The Ising ferromagnet in a field on a three-dimensional net with coordination 2, 3, 4 and 5, from its Lee–Yang zeros

The infinite net has sites A, B, C and D in each cell (r₁,r₂,r₃). The bonds are A–B, A–C, A–D(0,0,−1), B–D, C–D, C–D(−1,0,0), C–D(0,1,0) and their translates, where a bare letter means cell 0. Relative to all spins up, each bond of unlike spins has weight u = e^(−2βJ) = 2/5, and each down spin z = e^(−2βh) = 1/2. Bound p = lim (ln Z)/N per site.

Bounds, including that on the zeros' angle, are rounded outwards (lower ones down, upper ones up). Gaps come from the printed numbers.

By Lee and Yang all zeros lie at z = e^(iθ), so p is the mean of g(x) = ½ ln(1/4 + (1/2)x) over x = 2 − 2cos θ in [0, 4], and g's derivatives alternate in sign. The cluster expansion p = Σ bₖzᵏ gives cₖ = ⟨cos kθ⟩ = −k bₖ, and then ⟨x⟩ = 2 − 2c₁, ⟨x²⟩ = 6 − 8c₁ + 2c₂, and so on.

A cell has one site of coordination 2, one site of coordination 3, one site of coordination 4 and one site of coordination 5, seven bonds, no triangles and one four-ring. Expanding the density of down spins on Weitz's tree of self-avoiding walks gives, per cell of four sites:
4b₁ = u² + u³ + u⁴ + u⁵, so c₁ = −203/3125
4b₂ = u³ − (1/2)u⁴ + u⁵ + (1/2)u⁶ + u⁷ − (3/2)u⁸ − 3u⁹ − (1/2)u¹⁰, so c₂ ≈ −0.03165
4b₃ = (7/3)u⁶ + u⁷ + u⁸ − (8/3)u⁹ − 8u¹⁰ − 5u¹¹ − (2/3)u¹² + 7u¹³ + 6u¹⁴ + (1/3)u¹⁵, so c₃ ≈ −0.007617
4b₄ = (3/2)u⁶ + u⁷ + (27/4)u⁸ − u⁹ − (35/2)u¹⁰ − 6u¹¹ − (43/4)u¹² − 12u¹³ + (35/2)u¹⁴ + 43u¹⁵ + (125/4)u¹⁶ − 15u¹⁷ − (59/2)u¹⁸ − 10u¹⁹ − (1/4)u²⁰, so c₄ ≈ −0.009698
4b₅ = 2u⁷ + 5u⁸ + 5u⁹ − (49/5)u¹⁰ − 13u¹¹ − 19u¹² − 50u¹³ − 5u¹⁴ + (176/5)u¹⁵ + 113u¹⁶ + 196u¹⁷ + 15u¹⁸ − 200u¹⁹ − (1129/5)u²⁰ − 67u²¹ + 112u²² + 92u²³ + 15u²⁴ + (1/5)u²⁵, so c₅ ≈ −0.007171
The next cₖ are about −0.00565, −0.00409, −0.00358, −0.00301, −0.00243, −0.00209.

For k = 0, 1, …, the moments mₖ = ⟨xᵏ⟩ begin 1, 6656/3125, then about 6.45638, 21.5842, 75.6055, 272.193. The means of (4 − x)xᵏ begin 5844/3125, then about 2.06330, 4.24130, 10.7314, 30.2293. These means, and the rules and series below, use the unrounded cₖ.

A Gauss, Radau or Lobatto rule replaces the spectrum by a few weighted nodes with the same moments up to order K, fixing none, one or both ends of x's range as nodes. The others are the roots of a polynomial that is orthogonal under the weight which vanishes at those ends. The rule integrates a Hermite interpolant of g, whose remainder has one sign, so rules with a node at 0 give lower bounds and the others upper bounds.
K = 1: Lobatto gives 0.46752 g(0) + 0.5325 g(4) ≈ −0.3241 + 0.2159, so p ≥ −0.109.
   Gauss gives g(2.130), so p ≤ 0.137.
K = 2: Radau gives 0.2974 g(0) + 0.7026 g(3.031) ≈ −0.2061 + 0.1997, so p ≥ −0.007.
   Radau gives 0.6456 g(1.103) + 0.3544 g(4) ≈ −0.071 + 0.144, so p ≤ 0.073.
K = 3: Lobatto gives 0.2166 g(0) + 0.5162 g(2.056) + 0.2672 g(4) ≈ −0.150 + 0.063 + 0.108, so p ≥ 0.021.
   Gauss, from the roots of x² − 4.0799x + 2.2335, gives 0.4676 g(0.6515) + 0.5324 g(3.428) ≈ −0.129 + 0.180, so p ≤ 0.051.
K = 4: Radau, from the roots of x² − 5.055648x + 5.191253, gives 0.16942 g(0) + 0.4014 g(1.433) + 0.42916 g(3.6226) ≈ −0.11743 − 0.00684 + 0.15521, so p ≥ 0.030.
   Radau, from the roots of x² − 3.0801x + 1.1304, gives 0.3642 g(0.4259) + 0.42245 g(2.654) + 0.21338 g(4) ≈ −0.140 + 0.096 + 0.087, so p ≤ 0.043.

Gaps are relative to the last row's midpoint, p ≈ 0.0370, and K = 9 is skipped.
K | p ≥ | p ≤ | gap/p
5 | 0.0344 | 0.0394 | 14%
6 | 0.0359 | 0.0380 | 5.7%
7 | 0.03651 | 0.03742 | 2.5%
8 | 0.03677 | 0.03717 | 1.1%
10 | 0.036931 | 0.037013 | 0.22%
11 | 0.036953 | 0.036991 | 0.10%
These rules and 11 exact moments took 4 s. Up to K = 2 the lower rules don't beat the trivial p ≥ 0. The cluster expansion begins with about 0.03248 + 0.003957 + 0.0003174 + 0.0001515 ≈ 0.03691. Over a range of z, until the bounds grow wide, K = 8 gives:
z | p ≥ | p ≤
1/10 | 0.006657 | 0.006658
1/4 | 0.017279 | 0.017281
1/2 | 0.03677 | 0.03717

The magnetization is M = ⟨(3/4)/(1/4 + (1/2)x)⟩. That function's derivatives have the opposite signs, so the K = 11 rules swap sides and give 0.91492 ≤ M ≤ 0.91581. The lowest node of the upper rule for p, x = 0.0757, proves that zeros come within 0.277 radians of z = 1.